Error bounds on the occupation of 2π in HCCLi

HCCLi is linear, in the order H–C–C′–Li along z. It has C–H = 1.08 Å, C–C′ = 1.23 Å and C′–Li = 1.88 Å. Ĥ is the Coulomb Hamiltonian of 10 electrons (6 more are frozen) in 9 orbitals: 4σ² 5σ² 6σ² 1π⁴ of Hartree–Fock (RHF) in cc-pVDZ, and the span of their 4 most occupied MP2 natural virtuals. Its rounded integrals define a finite-basis problem, not the continuum one. Energies are in mEh, with totals counted from E(RHF) = −83.701 Eh. The Fock levels are 4σ −932 (47% on C), 5σ −655 (56% on C), 6σ −419 (75% on C′), 1π −318 (52% on C), 2π 378 (51% on C′), 7σ 592 and 8σ 857 (49% on C). Percentages are uncertified weights of orbitals on atoms and, below, of vectors in excitations i → a of the RHF determinant (only the largest are listed).

ψ is the lowest of 1436 ¹A₁ states (in C₂v), and A is the occupation of 2π, the number of electrons in that shell. Operators are projected on these states. Enclose ⟨A⟩ in ψ from the means E, a and standard deviations σ, Δ of Ĥ, A in trial states φ: the normalized Møller–Plesset wavefunctions through a given order. A sharp floor under the second level may be used. Bounds are rounded outwards. Widths are taken from the printed bounds; other table entries, intermediate steps and diagnostics use unrounded values.

As an exception, ratios quoted in the text come from the printed numbers. Bounds on sin θ are rounded up, and the worst-case cos θ down.

The one-electron matrix of A has the rounded eigenvalues 0 (×7), 1 (×2). Filling the unrounded ones from either end with 5 pairs gives A₋ = 0 ≤ A ≤ A₊ = 4. The determinant is an eigenstate of A, with Δ = 0, and its σ² = 442² is 37% 1π² → 2π², 20% 4σ 1π → 2π 8σ and 7.8% 6σ 1π → 2π 8σ. The second ¹A₁ level (96% 1π → 2π), rounded down, is β = 242. A verified Cholesky factorization of Ĥ − β plus a rank-one term proves that only ψ lies below it (this step needs the whole matrix, and is not timed below).

Write ψ = φ cos θ + χ sin θ, with χ ⊥ φ. Any admixture of levels above β adds to the spread of φ's energy, so (Temple, Eckart) tan θ ≤ σ/(β − E), which for order 1 is 176.7/(242 + 102.4): at worst, sin θ = 0.457 and cos θ = 0.8894. If B ⪰ 0 has mean b in φ, Cauchy–Schwarz gives ⟨B⟩ ≥ ⟨ψ|B|φ⟩²/b ≥ (b cos θ − Δ sin θ)²/b for a positive bracket (Weinhold). Here a = 0.090 and Δ = 0.3957. For B = A the bracket is 0.090×0.8894 − 0.3957×0.457 = −0.101, which adds nothing to A₋. For B = 4 − A the bracket is 3.910×0.8894 − 0.3957×0.457 = 3.297, so ⟨A⟩ ≤ 4 − 3.297²/3.910 ≈ 1.22.

The same steps for each trial state, with the milliseconds taken to find it, give:
φ | dimension | ms | E | σ | a | Δ | sin θ ≤ | lower | upper
RHF | 1 | <0.1 | 0.0 | 442 | 0.000 | 0 | 0.878 | A₋ | 3.08
order 1 | 78 | 2 | −102.4 | 177 | 0.090 | 0.396 | 0.457 | A₋ | 1.22
order 2 | 751 | 5 | −113.6 | 53.1 | 0.104 | 0.434 | 0.148 | 0.01 | 0.32
order 3 | 1380 | 7 | −114.9 | 23.5 | 0.114 | 0.456 | 0.0657 | 0.06 | 0.19
order 4 | 1436 | 9 | −115.3 | 12.1 | 0.119 | 0.468 | 0.0339 | 0.089 | 0.156
order 6 | 1436 | 11 | −115.4 | 3.50 | 0.123 | 0.477 | 0.00981 | 0.114 | 0.134
order 8 | 1436 | 14 | −115.4 | 1.03 | 0.1245 | 0.479 | 0.00290 | 0.1217 | 0.1274

The width at order 8 is 4.6% of 0.125, the distance from RHF's 0 to the uncertified true 0.125.

Diagonalization (uncertified) gives E₀ = −115.39 and ⟨A⟩ = 0.12498, and locates the slack. For some of the trial states, the table compares the bound on sin θ that an exact E₀ would allow with the true value, and then shows what the error χ is made of and how much it changes ⟨A⟩:
φ | E − E₀ | Eckart's √((E − E₀)/(β − E₀)) | true sin θ | χ | cosine of χ and (A − a)φ | linear term, sin 2θ ⟨χ, Aφ⟩ | ⟨A⟩ − a
order 1 | 13 | 0.20 | 0.095 | 59% doubles | 0.24 | 0.018 | 0.035
order 2 | 1.8 | 0.072 | 0.044 | 74% doubles | 0.46 | 0.018 | 0.021
order 3 | 0.46 | 0.036 | 0.024 | 77% doubles | 0.46 | 0.010 | 0.011
order 4 | 0.13 | 0.020 | 0.013 | 77% doubles | 0.43 | 0.0053 | 0.0056
order 6 | 0.011 | 0.0057 | 0.0039 | 77% doubles | 0.43 | 0.0016 | 0.0016

At order 2, the bound on sin θ is 3.4 times the truth: it allows for an error only 357 above E₀, while the root-mean-square excitation is 1200.

With order 8's sin θ ≤ 0.00290, other observables are bounded too:
observable | range | RHF | a | Δ | lower | upper
H–C midpoint density, the density of all electrons halfway between those nuclei (in a₀⁻³) | [0.001, 0.334] | 0.2925 | 0.29085 | 0.0785 | 0.29039 | 0.29131
dipole moment μ_z, Σqz over all charges q, about the centre of nuclear charge (in D) | [−33.1, 32.7] | 6.02 | 5.941 | 6.09 | 5.904 | 5.977

Varying C′–Li, with new orbitals, order 8 gives:
C′–Li | β − E | σ | sin θ ≤ | range | a | Δ | lower | upper
1.60 Å | 350 | 0.819 | 0.00234 | [0, 4] | 0.1257 | 0.483 | 0.1234 | 0.1280
1.88 Å | 357 | 1.03 | 0.00290 | [0, 4] | 0.1245 | 0.479 | 0.1217 | 0.1274
2.20 Å | 362 | 1.26 | 0.00349 | [0, 4] | 0.1248 | 0.478 | 0.1214 | 0.1282
2.50 Å | 365 | 1.48 | 0.00407 | [0, 4] | 0.1253 | 0.478 | 0.1214 | 0.1293
3.00 Å | 366 | 1.78 | 0.00487 | [0, 4] | 0.1260 | 0.478 | 0.1213 | 0.1308